Antiferromagnetic spin-1 bosons on the diamond lattice at filling 1

Each site of the infinite diamond lattice holds any number of spin-1 bosons, with Cartesian components a, b, c, total number n and total spin S. A site has 4 neighbours.
H = −Σ_⟨ij⟩ K_ij + Σ u_i, with K_ij = a_i†a_j + b_i†b_j + c_i†c_j + h.c. and u = 4n(n − 1) + (S² − 2n).
Bound e, the lowest energy per site at mean density ⟨n⟩ = 1.

Bounds and percentage ranges are rounded outwards (lower ends down, upper ends up). Gaps and other percentages come from the printed numbers.

Anderson's bound writes H as a sum of overlapping cluster Hamiltonians h, each at least its lowest level. Single bonds need no chemical potential here. Each h conserves N = Σ n, so small N can be diagonalized (levels at or near the minimum are rounded down, to certified floors). For the tail of large N, h is bounded by a sum of one-site floors, since ±K_ij ≤ n_i + n_j, and S² ≥ 0 gives u ≥ −6n + 4n².
A bond has h = −K₁₂ + ¼(u₁ + u₂). For N = 0…4 the lowest levels are 0, −1, −1.5616, −0.981, 0.067. For whole n the floor is n² − 2.5n ≥ 2n − 5 on each end, so h ≥ 2N − 10, which is at least 0 from N = 5 on. So e ≥ 2 × (−1.5616) ≥ −3.124.

Trial states bound e from above. The best Gutzwiller product of one-site states that was found has probabilities P(0), P(1), … ≈ 0.213, 0.587, 0.188, 0.012, <0.001, … with a condensate amplitude of 0.88. From its unrounded amplitudes, on-site energy 1.43 and hopping −3.123 give e ≤ −1.693. Products of clusters of 2 sites, holding 1/4 of the bonds, give −1.722.

In the table, a cluster's bonds first have equal weights within a class, each with its share of its ends. Then each u, n and bond gets its own weight. The chemical potential is optimized for every entry. Sectors up to the listed N are certified one by one, on symmetric states, which hold the lowest level by Perron–Frobenius. Gaps from the reweighted bounds to −1.722 are relative to T = 3.13, the size of the hopping energy in the cluster product.
clusters | sites | N ≤ | states in the largest sector | e ≥ (equal) | e ≥ (reweighted) | gap | seconds
bonds | 2 | 11 | 2184 | −3.124 | −3.124 | 45% | 0.3
pairs of adjacent bonds | 3 | 8 | 6582 | −2.486 | −2.475 | 24% | 0.7

Once averaged over the lattice's symmetries, a state has the same ⟨n⟩, ⟨u⟩ and ⟨K⟩ throughout each class, and reweighting exploits that. The optimum of the equally weighted pairs of adjacent bonds has these uncertified averages:
part | averages | its best share of the class's u or K
α: 1 site of degree 2 | ⟨n⟩ = 1.00, ⟨u⟩ = 1.13 | 0.61
β: 2 sites of degree 1 | ⟨n⟩ = 1.00, ⟨u⟩ = 0.94 | 0.39
2 bonds α–β | ⟨K⟩ = 1.76 | 1.00
After reweighting, ⟨u⟩ = 1.05 on sites and ⟨K⟩ = 1.76 on bonds. Leaving the weights of n or of u unoptimized gives −2.477 or −2.486. With all weights free, also making equivalent sites agree on every P(n) up to n = 4 gives −2.464. At the reweighted optimum (−2.475) the 3-site cluster has N = 3, and P(n) ≈ 0.196, 0.613, 0.185, 0.006, <0.001, … on a site of degree 2, against 0.212, 0.589, 0.187, 0.012, <0.001, … in the cluster product. Thus −2.464 ≤ e ≤ −1.722, and the Gutzwiller bound is too high by 0.92% to 25% of T.

With the hopping scaled by s, using reweighted pairs of adjacent bonds:
s | e ≥ | Gutzwiller e ≤
1/4 | −0.231 | 0.000
1/2 | −0.838 | −0.332
3/4 | −1.617 | −0.952
5/4 | −3.374 | −2.502
3/2 | −4.299 | −3.356
2 | −6.194 | −5.142
As e is concave in s, the true hopping energy at s = 1 is at least (−6.194 + 1.722)/1 = −4.472 and at most (−1.722 + 0.231)/0.75 = −1.988.